Order of two Bloch levels at M in a hexagonal lattice with space group P6/mmm

A particle in the infinite continuum has H = −∇² + V, with

V = −0.2 C₁ − 0.1 C₂
C₁ = [cos x + cos y + cos(x − y)] cos z
C₂ = [cos x + cos y + cos(x − y)] cos 2z

The coordinates are the phases bᵢ·r of the cell's reciprocal basis, so ∇² = ∂x² + ∂x∂y + ∂y² + 0.5∂z², with energies in units of ħ²b₁²/2m. Reciprocal vectors G = (h, j, l) have integer entries, and |G|² = h² + hj + j² + 0.5l².

At Bloch vector k = (1/2, 0, 0), sector A is even under (x, y, z) → (−x, −x + y, z), (−x, −y, z) and (x, y, −z). Sector B is even under (x, y, −z), and odd under (−x, −x + y, z) and (−x, −y, −z). Bound their lowest levels, E_A and E_B, and Δ = E_B − E_A.

Bounds are rounded outwards (lower ones down, upper ones up), and each term in a sum's upper bound is rounded up. Percentages, and bounds on Δ for this V, come from the printed numbers.

Term by term, V ≥ v = −(0.2×3 + 0.1×3) = −0.9.

Sector A has symmetrized waves of kinetic energy 0.25, 0.75, 0.75, …, of which nine are needed.

function | kinetic energy t | mean square
f₁ = cos(x/2) | 0.25 | 1/2
f₂ = cos(x/2) cos z | 0.75 | 1/4
f₃ = cos(x/2 − y) cos z | 1.25 | 1/4
f₄ = cos(3x/2 − y) cos z + cos(x/2 + y) cos z | 2.25 | 1/2
f₅ = cos(x/2) cos 2z | 2.25 | 1/4
f₆ = cos(3x/2) cos z | 2.75 | 1/4
f₇ = cos(x/2 − y) cos 2z | 2.75 | 1/4
f₈ = cos(3x/2 − y) cos 2z + cos(x/2 + y) cos 2z | 3.75 | 1/2
f₉ = cos(3x/2) cos 2z | 4.25 | 1/4

C₁f₁ = (1/2) f₂ + f₃ + (1/2) f₄ + (1/2) f₆
C₂f₁ = (1/2) f₅ + f₇ + (1/2) f₈ + (1/2) f₉
Vf₁ = −0.1 f₂ − 0.2 f₃ − 0.1 f₄ − 0.05 f₅ − 0.1 f₆ − 0.1 f₇ − 0.05 f₈ − 0.05 f₉

So f₁ has energy θ = 0.25, and squared couplings (after normalization) w₂ = 0.1²/2 = 0.005, w₃ = 0.2²/2 = 0.02, w₄ = 0.1² = 0.01, w₅ = 0.05²/2 = 0.00125, w₆ = 0.1²/2 = 0.005, w₇ = 0.1²/2 = 0.005, w₈ = 0.05² = 0.0025 and w₉ = 0.05²/2 = 0.00125. W = V − v is nonnegative with mean 0.9 in f₁, so Cauchy–Schwarz gives W ≥ |Wf₁⟩⟨Wf₁|/⟨f₁, Wf₁⟩ (Aronszajn). This rank-one term lifts the lowest level of −∇² + v from −0.65 to at least E, for any E between that and the next level, −0.15, at which Σ w/(t + v − E) ≤ 0.9²/(E + 0.65) − 0.9. At E = −0.16 the left side is 0.005/0.01 + 0.02/0.51 + 0.01125/1.51 + 0.01/2.01 + 0.0025/3.01 + 0.00125/3.51 ≤ 0.500 + 0.040 + 0.008 + 0.005 + 0.001 + 0.001 = 0.555 and the right is at least 0.753, so E_A ≥ −0.16. V averages 0 in f₃, so f₁ + u f₃ has energy (0.25 − 0.2 u + 0.625 u²)/(1 + 0.5 u²), and u = 0.2 gives E_A ≤ 0.24.

Sector B starts at t = 0.25, 0.75, 1.75, …, of which seven are needed.

function | t | mean square
g₁ = sin(x/2) | 0.25 | 1/2
g₂ = sin(x/2) cos z | 0.75 | 1/4
g₃ = sin(3x/2 − y) cos z + sin(x/2 + y) cos z | 2.25 | 1/2
g₄ = sin(x/2) cos 2z | 2.25 | 1/4
g₅ = sin(3x/2) cos z | 2.75 | 1/4
g₆ = sin(3x/2 − y) cos 2z + sin(x/2 + y) cos 2z | 3.75 | 1/2
g₇ = sin(3x/2) cos 2z | 4.25 | 1/4

C₁g₁ = −(1/2) g₂ + (1/2) g₃ + (1/2) g₅
C₂g₁ = −(1/2) g₄ + (1/2) g₆ + (1/2) g₇
Vg₁ = 0.1 g₂ − 0.1 g₃ + 0.05 g₄ − 0.1 g₅ − 0.05 g₆ − 0.05 g₇

Here θ = 0.25, and w₂ = 0.1²/2 = 0.005, w₃ = 0.1² = 0.01, w₄ = 0.05²/2 = 0.00125, w₅ = 0.1²/2 = 0.005, w₆ = 0.05² = 0.0025 and w₇ = 0.05²/2 = 0.00125. Now W has mean 0.9, and E = −0.16 lies between −0.65 and −0.15. The sum is 0.005/0.01 + 0.01125/1.51 + 0.005/2.01 + 0.0025/3.01 + 0.00125/3.51 ≤ 0.500 + 0.008 + 0.003 + 0.001 + 0.001 = 0.513, against 0.9²/0.49 − 0.9 ≥ 0.753, so E_B ≥ −0.16. V averages 0.025 in g₂, so g₁ + u g₂ has energy (0.25 + 0.1 u + 0.3875 u²)/(1 + 0.5 u²), and u = −0.19 gives E_B ≤ 0.25.

So far −0.4 ≤ Δ ≤ 0.41, which leaves the order open. Now let P project on a sector's n functions of least kinetic energy, listed above or not. Ritz's upper bound ignores the rest. Schur's lower bound keeps the couplings to them, but lowers V to −0.9 among them. Aronszajn's lowers W = V + 0.9 ≥ 0 to WP(PWP)⁻¹PW, and also bounds the second level, which Temple's inequality needs.

sector | n | Ritz (upper) | Schur | Aronszajn | Temple | (upper − best lower)/splitting | time
A | 1 | 0.25 | −0.17 | −0.16 | no bound | 1228% | 4 ms
A | 3 | 0.24 | 0.12 | 0.13 | −0.02 | 329% | 6 ms
A | 8 | 0.209 | 0.196 | 0.196 | 0.143 | 39% | 4 ms
A | 20 | 0.19988 | 0.19973 | 0.19973 | 0.19774 | 0.45% | 5 ms
A | 45 | 0.1997525 | 0.1997511 | 0.1997512 | 0.1997173 | 0.0039% | 9 ms
A | 101 | 0.19975128 | 0.19975127 | 0.19975127 | 0.19975123 | 3.0×10⁻⁵% | 22 ms
B | 1 | 0.25 | −0.17 | −0.16 | no bound | 1228% | 4 ms
B | 3 | 0.241 | 0.228 | 0.228 | 0.208 | 39% | 4 ms
B | 7 | 0.2340 | 0.2329 | 0.2329 | 0.2283 | 3.3% | 4 ms
B | 16 | 0.233161 | 0.233149 | 0.233149 | 0.233034 | 0.036% | 5 ms
B | 37 | 0.23315125 | 0.23315104 | 0.23315104 | 0.23314751 | 0.00063% | 7 ms

Hence 0.03339976 ≤ Δ ≤ 0.03339998, and A is lower. Among all the levels at this k (uncertified), E_A is band 1 and E_B is band 2.

First-order perturbation theory gives Δ = 0, missing the splitting. Second order gives 0.25 − 0.005/0.5 − 0.02/1 − 0.01125/2 − 0.01/2.5 − 0.0025/3.5 − 0.00125/4 ≈ 0.20935 for A, which is provably too high, by about 29% of |Δ|. For B it gives 0.25 − 0.005/0.5 − 0.01125/2 − 0.005/2.5 − 0.0025/3.5 − 0.00125/4 ≈ 0.23135, which is provably too low, by about 5.4% of |Δ|.

With λV in place of V, the two unrounded second-order sums predict Δ ≈ 0.022 λ².

λ | predicted | certified Δ
−1 | 0.0220 | [0.0155, 0.0156]
0.25 | 0.00138 | [0.00151, 0.00152]
0.5 | 0.00550 | [0.00672, 0.00673]
1 | 0.0220 | [0.0333, 0.0334]
2 | 0.0880 | [0.191, 0.192]
4 | 0.352 | [0.859, 0.860]